Lower bounds from smaller clusters, for charges (−2, +5, −1, −1, −1) of masses (3, 1.5, 1, 1, 1) in a plane

Five point charges move in a continuous plane, with H = Σ pᵢ²/2mᵢ + Σᵢ<ⱼ qᵢqⱼ/rᵢⱼ and ħ = 1. Particles 1 to 5 have charges −2, +5, −1, −1, −1 and masses 3, 1.5, 1, 1, 1. E is the bottom of the spectrum, at zero total momentum. No exclusion principle is imposed, as if identical particles were bosons or all had different internal states. Labels such as 12 name groups of particles. Bound E by splitting H.

Bounds are rounded outwards (lower ones down, upper ones up). Gaps, and percentages of them, come from the printed numbers.

If H is split into pieces, E is at least the sum of their ground energies. An attraction −g/r with kinetic energy νk²/2, where the momentum k is conjugate to the separation, has the ground energy −2g²/ν. An isolated pair has ν = 1/mᵢ + 1/mⱼ:
attracting pairs | g | ν | energy alone
12 | 10 | 1 | −200
23, 24, 25 | 5 | 5/3 | −30

Drop the repulsions (13, 14, 15, 34, 35, 45) and divide each particle's kinetic energy equally among its attractions. Rounded down, the pairs get ν₁₂ = 0.5; ν₂₃ = ν₂₄ = ν₂₅ = 7/6, so E ≥ −2[100/0.5 + 3 × 25/(7/6)] ≥ −528.58. Better, particle 2 gives all to 12. Then ν₁₂ = ν₂₃ = ν₂₄ = ν₂₅ = 1, and E ≥ −2[100/1 + 3 × 25/1] = −350.00.

At zero total momentum p₁ can be eliminated, and any combination Σcₙpₙ with cⱼ − cᵢ = 1 (and c₁ = 0) is conjugate to the separation of i and j. A semidefinite program picks
k₁₂ = p₂ + 0.45p₃ + 0.45p₄ + 0.45p₅, ν₁₂ = 0.974
k₂₃ = −0.08p₂ + 0.92p₃ + 0.05p₄ + 0.05p₅, ν₂₃ = 1.318
k₂₄ = −0.08p₂ + 0.05p₃ + 0.92p₄ + 0.05p₅, ν₂₄ = 1.318
k₂₅ = −0.08p₂ + 0.05p₃ + 0.05p₄ + 0.92p₅, ν₂₅ = 1.318
To three decimals, Σνk² is 0.999p₂² + 1.319p₃² + 1.319p₄² + 1.319p₅² + 0.662p₂·p₃ + 0.662p₂·p₄ + 0.662p₂·p₅ + 0.644p₃·p₄ + 0.644p₃·p₅ + 0.644p₄·p₅, and twice the kinetic energy is p₂² + 1.333p₃² + 1.333p₄² + 1.333p₅² + 0.667p₂·p₃ + 0.667p₂·p₄ + 0.667p₂·p₅ + 0.667p₃·p₄ + 0.667p₃·p₅ + 0.667p₄·p₅. Unrounded, the latter minus the former is positive semidefinite. So E ≥ −2[100/0.974 + 3 × 25/1.318] ≥ −319.15.

A triple can also keep part of a repulsion. Each takes a positive part of the kinetic form, which fixes its three ν (rounded here, with their shares of the isolated values; the rest of each is spent in triples that lack that pair). Its energy is at least inf (hφ)/φ for its Hamiltonian h and any φ > 0 (Barta). Here log φ is a polynomial of 255 terms in compactified distances, and Bernstein expansions verify the infimum. With optimized shares:
123 (and likewise 124, 125): potential −(10/3)/r₁₂ − 2.8/r₂₃ + 2/r₁₃, with ν₁₂ = 0.3327 (33%), ν₂₃ = 0.7015 (42%), ν₁₃ = 0.4422 (33%). Its pair 12 alone would have −66.79, and the triple is above −70.713.
234 (and likewise 235, 245): potential −1.1/r₂₃ − 1.1/r₂₄ + 1/r₃₄, with ν₂₃ = 0.3921 (24%), ν₂₄ = 0.3921 (24%), ν₃₄ = 0.4175 (21%). Its pair 23 alone would have −6.172, and the triple is above −7.311.
So E ≥ −3 × 70.713 − 3 × 7.311 ≥ −234.08.

From above, 300 correlated Gaussians give E ≤ −229.58, in ball arithmetic. Relative to that energy:
pieces | E ≥ | gap | seconds
pairs, equal shares | −528.58 | 130% | –
pairs, tuned shares | −350.00 | 52% | –
pairs, mixed momenta | −319.15 | 39% | 0.03
triples | −234.08 | 2.0% | 62
Thus −234.08 ≤ E ≤ −229.58, from the row for triples. Triples close 95% of the gap that pairs leave.

The rest is uncertified. The triples' own trial energies add up to −232.60, so up to about 33% of their gap comes from bounding them, and the rest from the splitting. With the repulsions dropped, the best triples would give about −315. In the Gaussian state the repulsion is 43.6 (13, 14, 15) and 12.7 (34, 35, 45), or 63% of the pairs' gap of 89.57. Each triple's mean in that state exceeds its bound. The last column is the loss, relative to |E|, of the best splitting without that triple and its copies.
triple | mean | excess, over all copies | loss without it
123 (×3) | −69.744 | 2.907 | 26%
234 (×3) | −6.786 | 1.575 | 6.1%

The relaxations' optimal ⟨1/r⟩, beside the Gaussian state's:
pairs | coupling | pairs' optimum | triples' optimum | Gaussians
12 | −10 | 41.1 | 40 | 39.8
13, 14, 15 | +2 | dropped | 7.2 | 7.26
23, 24, 25 | −5 | 15.2 | 8.2 | 7.81
34, 35, 45 | +1 | dropped | 3.7 | 4.22